NO¹⁴⁺ at a bond length of 0.4: bounding the electron's mean position along the axis from both sides by a moment bootstrap

An electron moves around two fixed nuclei on the z axis: A, of charge 8, at z = −0.2, and B, of charge 7, at z = 0.2. Its distances are a from A and b from B. E is the ground-state energy. In atomic units, without the constant Coulomb energy between A and B,
  H = −∇²/2 + V, with V = −8/a − 7/b.
Take it as known from a trial state that E ≤ −51.925. The trial state's other means are not bounds, however. The task is to bound the electron's mean position along the axis in the exact state, without a basis set.

The configurations are |a − b| ≤ 0.4 ≤ a + b. Let c = (a² + b² − 0.16)/(2ab), the cosine of the angle between the directions to A and B. The lowest state is unique and has no nodes, so it is a function of a and b. With Δ = ∇²,
  |∇a|² = 1, |∇b|² = 1, ∇a·∇b = c, Δa = 2/a, Δb = 2/b.
The quantity to bound is the mean of O = 5a²/4 − 5b²/4. In the trial state, which comes from a large variational calculation, this mean is about −0.080 (computed).

Let ψ be the lowest state, ⟨X⟩ the mean of X with weight |ψ|², and g = ∇ ln ψ. For any function f, ⟨f(H − E)⟩ = 0, which after integrating by parts reads
  ⟨f|g|²/2 + f(V − E) − Δf/4⟩ = 0.
For any vector field Y, integrating by parts gives
  ⟨Y·g + div Y/2⟩ = 0,
where div(h∇v) = ∇h·∇v + hΔv. Here Y and ∇f must stay bounded near the charges, have no jumps, and grow at most like a power, so that no boundary term is left. The bootstrap keeps a few of these identities, forgets that they come from a wave function, and allows any probability distribution of the configuration and of g that satisfies them. The bound is the most extreme mean of any allowed distribution. An identity that this distribution already satisfies can't improve it alone. One that it violates may not either, if other distributions tie with it. To prove a bound, add the identities with multipliers, so that f and Y become sums. Completing the square in g gives
  ⟨f(V − E) − Δf/4 + div Y/2 − |Y|²/(2f)⟩ ≤ 0, provided that f ≥ 0.
As f ≥ 0, this stays true with E raised to −51.925. Call the function in these brackets U. Then if O + U ≥ C everywhere, ⟨O⟩ ≥ C, and if O − U ≤ C everywhere, ⟨O⟩ ≤ C. “Proved” means that this was verified rigorously for all configurations by Bernstein subdivision. Proved bounds are rounded outwards. Limits are for ε → 0⁺, and a vanishing probability can still add to a mean that is large there. The distributions are rounded, so they meet even the kept identities only to within about 3% of their terms.

Each round scans a list of 27 simple identities for single additions, taking each f with its matching Y. It also looks for groups, by adding all the identities up to some degree and, if they gain, dropping the least useful in turn. It sets aside additions that gain too little, are numerically doubtful, or would bring more than 6 new identities or 14 in all. Of the rest it keeps the one with the largest estimate of ln(old gap/new gap)/(n + 1), even if another has a better bound. Here n is the number of identities added, and the gap is to the trial state's mean of O. Any other additions shown are picked afterwards, and only if their bounds are worse and don't nearly tie. The tests on the distributions also come afterwards, and play no part in the choice.

First the lower bound. Start with (1), (2) and (3):
  (1) f = 1: ⟨|g|²⟩/2 − 8⟨1/a⟩ − 7⟨1/b⟩ − E = 0.
  (2) Y = ∇a: ⟨∇a·g⟩ + ⟨1/a⟩ = 0.
  (3) Y = ∇b: ⟨∇b·g⟩ + ⟨1/b⟩ = 0.
No bound is found with these alone, so the search first adds (4) and (5):
  (4) f = b: ⟨b|g|²⟩/2 − ⟨1/b⟩/2 − 7 − 8⟨b/a⟩ − E⟨b⟩ = 0.
  (5) Y = b∇a: ⟨b∇a·g⟩ + ⟨b/a⟩ + ⟨c⟩/2 = 0.
With f = 0.0004 + 0.053b and Y = (0.001 + 0.43b)∇a + 0.037∇b, ⟨O⟩ ≥ −0.228 is proved.
The allowed distribution with the smallest ⟨O⟩ is about this one (computed), which no wave function has:
  probability 0.495 at a = 0.118, b = 0.518 (on the axis, on the side of A), with g = −8.03∇a − 1.3∇b
  probability 0.28 at a = 0.1, b = 0.5 (on the axis, on the side of A), with g = −8.03∇a − 1.4∇b
  probability 0.13 at a = 0.409, b = 0.023 (on the side of B), with g = −6.7∇a − 22.9∇b
  probability 0.095 at a = 0.381, b = 0.019 (between A and B, on the side of B), with g = −6.5∇a − 26.3∇b
  probability 0.029ε at a = 1/ε, b = 1/ε + 0.4 (far away, on the axis, on the side of A), with g = −8.11∇a

Round 1. Some of the candidate identities, tested on this distribution with E = −51.925:
  (6) Y = a∇b: ⟨a∇b·g⟩ + ⟨a/b⟩ + ⟨c⟩/2 = 0.
    Here the left side is −3.13 + 4.39 + 0.37 ≈ 1.63.
  (7) f = ab: ⟨ab|g|²⟩/2 − ⟨a/b⟩/2 − ⟨b/a⟩/2 − 7⟨a⟩ − 8⟨b⟩ − ⟨c⟩/2 − E⟨ab⟩ = 0.
    Here the left side tends to +∞.
  (8) Y = ab∇a: ⟨ab∇a·g⟩ + 3⟨b⟩/2 + ⟨ac⟩/2 = 0.
    Here the left side tends to −∞.
  (9) Y = ab∇b: ⟨ab∇b·g⟩ + 3⟨a⟩/2 + ⟨bc⟩/2 = 0.
    Here the left side tends to −∞.
  (10) Y = a∇a: ⟨a∇a·g⟩ + 3/2 = 0.
    Here the left side is −1.19 + 1.50 ≈ 0.31.
  (11) Y = b∇b: ⟨b∇b·g⟩ + 3/2 = 0.
    Here the left side is −4.06 + 1.50 ≈ −2.56.
Adding identities to those kept so far would give (computed):
  (6): ⟨O⟩ ≥ −0.206
  (7), (8) and (9): ⟨O⟩ ≥ −0.183
  (10): no gain (meaning under about 1% of what is left to gain)
  (11): ⟨O⟩ ≥ −0.160
Keep (11). With f = 0.0009 + 0.058b and Y = (0.5b − 0.002)∇a + (0.052 − 0.04b)∇b, ⟨O⟩ ≥ −0.164 is proved.
The allowed distribution with the smallest ⟨O⟩ is about this one (computed), which no wave function has:
  probability 0.885 at a = 0.121, b = 0.421 (on the side of A), with g = −8.24∇a − 1.4∇b
  probability 0.1 at a = 0.382, b = 0.046 (on the side of B), with g = −5.89∇a − 14.1∇b
  probability 0.015 at a = 0.36, b = 0.04 (between A and B, on the side of B), with g = −5.59∇a − 15.7∇b

Round 2. Some of the candidate identities, tested on this distribution with E = −51.925:
  (12) f = a: ⟨a|g|²⟩/2 − ⟨1/a⟩/2 − 8 − 7⟨a/b⟩ − E⟨a⟩ = 0.
    Here the left side is 7.78 − 3.81 − 8.00 − 8.54 + 7.82 ≈ −4.75.
  (10) as above.
    Here the left side is −0.92 + 1.50 ≈ 0.58.
  (13) f = b²: ⟨b²|g|²⟩/2 − 3/2 − 8⟨b²/a⟩ − 7⟨b⟩ − E⟨b²⟩ = 0.
    Here the left side is 6.1 − 1.5 − 10.4 − 2.6 + 8.2 ≈ −0.2.
  (14) Y = b²∇a: ⟨b²∇a·g⟩ + ⟨b²/a⟩ + ⟨bc⟩ = 0.
    Here the left side is −1.36 + 1.30 + 0.11 ≈ 0.05.
  (8) as above.
    Here the left side is −0.391 + 0.567 + 0.008 ≈ 0.184.
  (7) as above.
    Here the left side is 1.90 − 0.61 − 1.55 − 1.05 − 3.02 − 0.11 + 2.44 ≈ −2.00.
  (15) Y = b²∇b: ⟨b²∇b·g⟩ + 2⟨b⟩ = 0.
    Here the left side is −0.627 + 0.756 ≈ 0.129.
Adding identities to those kept so far would give (computed):
  (7), (8), (10), (12), (13) and (14): ⟨O⟩ ≥ −0.105
  (10): ⟨O⟩ ≥ −0.151
  (13), (14) and (15): ⟨O⟩ ≥ −0.147
Keep (7), (8), (10), (12), (13) and (14). Leaving one of them out would give, for example (computed):
  (8), (10), (12), (13) and (14) alone: ⟨O⟩ ≥ −0.118
  (7), (10), (12), (13) and (14) alone: ⟨O⟩ ≥ −0.122
With f = 0.027348 − 0.0403a + 0.0722b − 0.12ab + 0.13b² and Y = (0.145 − 0.23a + 0.58b − 1.3ab + 1.22b²)∇a + (0.0907 + 0.12b)∇b, ⟨O⟩ ≥ −0.107 is proved.
One more round was tried, but did not end in a better proved bound.

Now the upper bound. Start with (1), (2) and (3).
No bound is found with these alone, so the search first adds (6) and (12).
With f = 0.0004 + 0.046a and Y = 0.038∇a + (0.34a − 0.001)∇b, ⟨O⟩ ≤ 0.13 is proved.
The allowed distribution with the largest ⟨O⟩ is about this one (computed), which no wave function has:
  probability 0.605 at a = 0.528, b = 0.128 (on the axis, on the side of B), with g = −1.5∇a − 7.23∇b
  probability 0.26 at a = 0.036, b = 0.387 (on the side of A), with g = −18.5∇a − 5.5∇b
  probability 0.082 at a = 0.038, b = 0.396 (on the side of A), with g = −17.7∇a − 5.55∇b
  probability 0.053 at a = 0.037, b = 0.401 (on the side of A), with g = −18.1∇a − 5.51∇b

Round 1. Some of the candidate identities, tested on this distribution with E = −51.925:
  (5) as above.
    Here the left side is −3.32 + 4.37 + 0.26 ≈ 1.31.
  (11) as above.
    Here the left side is −0.92 + 1.50 ≈ 0.58.
  (16) f = a²: ⟨a²|g|²⟩/2 − 3/2 − 7⟨a²/b⟩ − 8⟨a⟩ − E⟨a²⟩ = 0.
    Here the left side is 6.51 − 1.50 − 9.23 − 2.67 + 8.79 ≈ 1.90.
  (17) Y = a²∇b: ⟨a²∇b·g⟩ + ⟨a²/b⟩ + ⟨ac⟩ = 0.
    Here the left side is −1.47 + 1.32 + 0.32 ≈ 0.17.
  (18) Y = a²∇a: ⟨a²∇a·g⟩ + 2⟨a⟩ = 0.
    Here the left side is −1.48 + 0.67 ≈ −0.81.
  (7) as above.
    Here the left side is 2.47 − 1.27 − 2.19 − 2.34 − 1.85 − 0.26 + 2.42 ≈ −3.02.
  (8) as above.
    Here the left side is −0.454 + 0.348 + 0.158 ≈ 0.052.
  (9) as above.
    Here the left side is −0.366 + 0.501 + 0.022 ≈ 0.157.
Adding identities to those kept so far would give (computed):
  (5): ⟨O⟩ ≤ 0.098
  (11): ⟨O⟩ ≤ 0.121
  (16), (17) and (18): ⟨O⟩ ≤ 0.011
  (7), (8) and (9): ⟨O⟩ ≤ 0.109
Keep (16), (17) and (18). Leaving one of them out would give, for example (computed):
  (16) and (17) alone: ⟨O⟩ ≤ 0.018
  (16) and (18) alone: ⟨O⟩ ≤ 0.078
With f = 0.0145 − 0.009a + 0.2a² and Y = (0.115 + 0.2a²)∇a + (0.025 + 0.01a + 1.7a²)∇b, ⟨O⟩ ≤ 0.014 is proved.
The allowed distribution with the largest ⟨O⟩ is about this one (computed), which no wave function has:
  probability 0.49 at a = 0.147, b = 0.325 (on the side of A), with g = −6.82∇a − 3.61∇b
  probability 0.42 at a = 0.427, b = 0.167 (on the side of B), with g = −3.21∇a − 7.2∇b
  probability 0.081 at a = 0.048, b = 0.448 (on the axis, on the side of A), with g = −7.95∇a − 2∇b
  probability 0.009 at a = 0.44, b = 0.04 (on the axis, on the side of B), with g = −3.12∇a − 7.28∇b
  probability 0.55ε at a = 0.4 + ε, b = ε (at B), with g = −3.43∇a − 7.02∇b

Round 2. Some of the candidate identities, tested on this distribution with E = −51.925:
  (7) as above.
    Here the left side is 1.77 − 0.81 − 1.00 − 1.81 − 2.13 − 0.03 + 2.87 ≈ −1.14.
  (9) as above.
    Here the left side is −0.298 + 0.389 + 0.003 ≈ 0.094.
  (8) as above.
    Here the left side is −0.322 + 0.399 + 0.023 ≈ 0.100.
  (11) as above.
    Here the left side is −1.15 + 1.50 ≈ 0.35.
  (4) as above.
    Here the left side is 8.0 − 2.5 − 7.0 − 16.0 + 13.8 ≈ −3.7.
  (5) as above.
    Here the left side is −1.66 + 2.00 + 0.03 ≈ 0.37.
Adding identities to those kept so far would give (computed):
  (11): ⟨O⟩ ≤ 0.006
  (7), (8) and (9): ⟨O⟩ ≤ −0.028
  (4), (5) and (11): ⟨O⟩ ≤ −0.019
Keep (7), (8) and (9). Leaving one of them out would give, for example (computed):
  (7) and (9) alone: ⟨O⟩ ≤ −0.020
  (7) and (8) alone: ⟨O⟩ ≤ −0.011
With f = 0.01896 + 0.0536a + 0.118a² − 0.11ab and Y = (0.157 − 0.03a² + 0.2ab)∇a + (0.033 + 0.54a + 0.9a² − ab)∇b, ⟨O⟩ ≤ −0.026 is proved.

Round 3. Adding identities to those kept so far would give (computed):
  (4): ⟨O⟩ ≤ −0.039
Keep (4). With f = 0.01806 + 0.0522a − 0.008b + 0.104a² − 0.099ab and Y = (0.1254 + 0.04a² + 0.25ab)∇a + (0.035 + 0.51a + 0.8a² − 1.1ab)∇b, ⟨O⟩ ≤ −0.037 is proved.
One more round was tried, but did not end in a better proved bound.

Together, −0.107 ≤ ⟨O⟩ ≤ −0.037.